Beyond T2 with three-electron density matrices: thionylimide (HNSO), (8e, 7o)

The model geometry is planar Cs, with these bond lengths in Å: N–S 1.52; S–O 1.47; N–H 1.03. Angles: O–S–N 120°, H–N–S 115°. Dihedral: H–N–S–O 0°. H is the Coulomb Hamiltonian of 8 electrons in the 7 natural orbitals of a ¹A′ CASSCF/def2-SVP solution, with 12 inner orbitals (11 a′, 1 a″) kept full. This finite model is defined by its integrals in double precision, and its lower bounds say nothing about the continuum.

Orbitals (Cs labels; main atomic weights):
1 (a″): π(N–S, S–O); S 3p 53%, O 2p 32%
2 (a′): σ(N–S, S–O); S 3p 41%, N 2p 27%
3 (a′): σ(N–S, S–O); O 2p 45%, N 2p 34%
4 (a″): nonbonding π; N 2p 50%, O 2p 45%
5 (a″): π*(N–S, S–O); S 3p 43%, N 2p 34%
6 (a′): σ*(N–S, S–O); S 3p 32%, S 3s 19%, O 2p 18%
7 (a′): σ*(N–S, S–O); S 3p 42%, N 2p 11%, non-valence 25%

The determinant Φ with occupations |2222000⟩ lies at −527.0913 hartree. E is H's lowest singlet eigenvalue, in millihartree (mEh) from there, and −E will be called the correlation energy. How much of the gap that the two-electron conditions leave do the four three-electron conditions close, and which of them matter?

Energy bounds are rounded outwards (lower ones down, upper ones up). The gaps and percentages that follow come from the printed numbers, except the last sentence's shares, which are rounded to add up to 100%.

⟨H⟩ is linear in the one- and two-electron density matrices (the moments), so its minimum under conditions that every state obeys is a lower bound, here certified in interval arithmetic. The minimizing moments are called the optimum. With annihilators a, occupations n = a†a and their total N, ⟨B†B⟩ ≥ 0 for any linear combination B of monomials aa (D), a†a† (Q) or a†a (G). For aaa (T1) or a†aa (T2), the three-electron terms cancel in ⟨B†B + BB†⟩ ≥ 0. The moments are spin-invariant, and obey the sum rules ⟨X(N − 8)⟩ = ⟨XS_z⟩ = 0 for X = 1 or a†a.

Full CI (254 ¹A′ functions) gives a state Ψ with the leading weights |2222000⟩ 0.923, |2220200⟩ 0.032, |2211110⟩ 0.014, |1122110⟩ 0.0045, |2112011⟩ 0.0043, |0222200⟩ 0.0041. Ψ proves E ≤ −112.2167 and is numerically exact, so a lower bound's gap to that is its own slack. With two-electron moments alone:
conditions | E ≥ | gap | gap over −E | seconds
DQG | −119.63 | 7.4133 | 6.6% | 0.3
DQG+T1 | −115.56 | 3.3433 | 3.0% | 0.6
DQG+T1+T2 | −112.722 | 0.5053 | 0.45% | 3.6

T1 and T2 each ask only that a sum of two squares be positive. With three-electron moments as further unknowns, each square can be held positive alone: ⟨B†B⟩ ≥ 0 for B of type aaa (D3) and a†a†a† (Q3), which add up to T1, and a†aa (E3) and a†a†a (F3), which add up to T2. The sum rules, now also with X = a†a†aa, tie the 56 electron triples to the 28 pairs. The unknowns grow from 353 to 3,871, and the new conditions are matrices of these sizes, by spatial symmetry.
operators | a′ | a″
D3, Q3, spin 1/2 | 56 | 56
D3, Q3, spin 3/2 | 16 | 19
E3, F3, spin 1/2 | 172 | 171
E3, F3, spin 3/2 | 72 | 75

Each line below adds some of them to DQG+T1+T2. An eigenvalue is the least value of a condition's mean square over B with coefficients of norm 1, and the last column has those below −10⁻⁵ of the conditions left out, at the optimum found. That optimum is uncertified. Its three-electron moments do not enter ⟨H⟩ and need not be unique, so one violated inequality can sometimes be mended at no cost, even where the whole condition cannot.
added | E ≥ | gap over −E | share of the DQG+T1+T2 gap closed | seconds | eigenvalues
D3 and Q3 | −112.722 | 0.45% | 0% | 78 | E3 −0.0029, F3 −0.0033
E3 | −112.3877 | 0.15% | 66% | 77 | Q3 −0.0010, F3 −0.0016
F3 | −112.2502 | 0.030% | 93% | 71 | D3 −0.00003, Q3 −0.00001, E3 −0.00012
E3 and F3 | −112.2277 | 0.0098% | 98% | 81 | –
all four | −112.2257 | 0.0080% | 98% | 86 | –

With D3 and Q3, the optimum violates F3, for example on orbitals 2, 3 [σ(N–S, S–O)], 4 [nonbonding π] and 6, 7 [σ*(N–S, S–O)]. Take B₁ = a†₂↑a†₄↑a₆↓ and B₂ = a†₃↑a†₄↑a₇↓.
rounded mean of | Ψ | optimum
B₁†B₁ = (1−n₂↑)(1−n₄↑)n₆↓ = n₆↓ − n₂↑n₆↓ − n₄↑n₆↓ + n₂↑n₄↑n₆↓ | 0.00026 | 0.00029
B₂†B₂ = (1−n₃↑)(1−n₄↑)n₇↓ | 0.00019 | 0.00011
B₁†B₂ = −(1−n₄↑)a†₃↑a†₆↓a₇↓a₂↑ | 0.00017 | 0.00031
In the last column the cross term's size exceeds the Cauchy–Schwarz limit √(0.00029×0.00011) = 0.00018. For B = B₁ − B₂, ⟨B†B⟩ = 0.00029 + 0.00011 − 2×0.00031 = −0.00022, against 0.00011 in Ψ. T2 lets this pass, because the optimum's ⟨BB†⟩ is about 1.9, which makes up for it. Imposing this 2×2 block alone gains next to nothing.

With E3, the optimum violates F3, for example on orbitals 1 [π(N–S, S–O)], 2 [σ(N–S, S–O)], 4 [nonbonding π] and 5 [π*(N–S, S–O)]. Take B₁ = a†₅↑a†₅↓a₂↓, B₂ = a†₄↑a†₄↓a₂↓ and B₃ = a†₁↑a†₁↓a₂↓.
rounded mean of | Ψ | optimum
B₁†B₁ = n₂↓(1−n₅↑)(1−n₅↓) = n₂↓ − n₂↓n₅↑ − n₂↓n₅↓ + n₂↓n₅↑n₅↓ | 0.93010 | 0.92984
B₂†B₂ = n₂↓(1−n₄↑)(1−n₄↓) | 0.03250 | 0.03223
B₃†B₃ = (1−n₁↑)(1−n₁↓)n₂↓ | 0.00449 | 0.00441
B₁†B₂ = n₂↓a†₄↑a†₄↓a₅↓a₅↑ | −0.17269 | −0.17272
B₁†B₃ = n₂↓a†₁↑a†₁↓a₅↓a₅↑ | −0.06204 | −0.06217
B₂†B₃ = n₂↓a†₁↑a†₁↓a₄↓a₄↑ | 0.01160 | 0.01107
For B = B₁ + 4B₂ + 4B₃, the last column gives ⟨B†B⟩ = 0.92984 + 16×0.03223 + 16×0.00441 − 8×0.17272 − 8×0.06217 + 32×0.01107 = −0.00880, against 0.01530 in Ψ. T2 lets this pass, because the optimum's ⟨BB†⟩ is about 0.25, which makes up for it. Imposing this 3×3 block alone gives E ≥ −112.3874, closing 0.2% of the gap of that rung.

The optima can be compared with Ψ. In this selection, n with no arrow counts both spins, and S is an orbital's spin.
rounded mean of | Ψ | all four | DQG+T1+T2 | DQG
n₁ | 1.980 | 1.980 | 1.980 | 1.975
n₂ | 1.980 | 1.980 | 1.979 | 1.977
n₃ | 1.966 | 1.966 | 1.966 | 1.964
n₄ | 1.915 | 1.915 | 1.915 | 1.906
n₅ | 0.103 | 0.103 | 0.104 | 0.114
n₆ | 0.039 | 0.039 | 0.040 | 0.045
n₇ | 0.016 | 0.016 | 0.016 | 0.018
a†₅↑a†₅↓a₄↓a₄↑ | −0.174 | −0.174 | −0.174 | −0.186
a†₅↑a†₅↓a₁↓a₁↑ | −0.063 | −0.063 | −0.063 | −0.078
a†₆↑a†₆↓a₃↓a₃↑ | −0.058 | −0.058 | −0.059 | −0.059
S₄·S₅ | −0.012 | −0.012 | −0.012 | −0.010
S₃·S₆ | −0.011 | −0.011 | −0.011 | −0.012

So −112.2257 ≤ E ≤ −112.2167. The three-electron conditions divide the gap by about 0.5053/0.0090 = 56, for 24 times the run time. What is left is the sum of the certificate's squares in Ψ. In the one found, before rounding, F3 holds 62%, E3 holds 31% and Q3 holds 7%.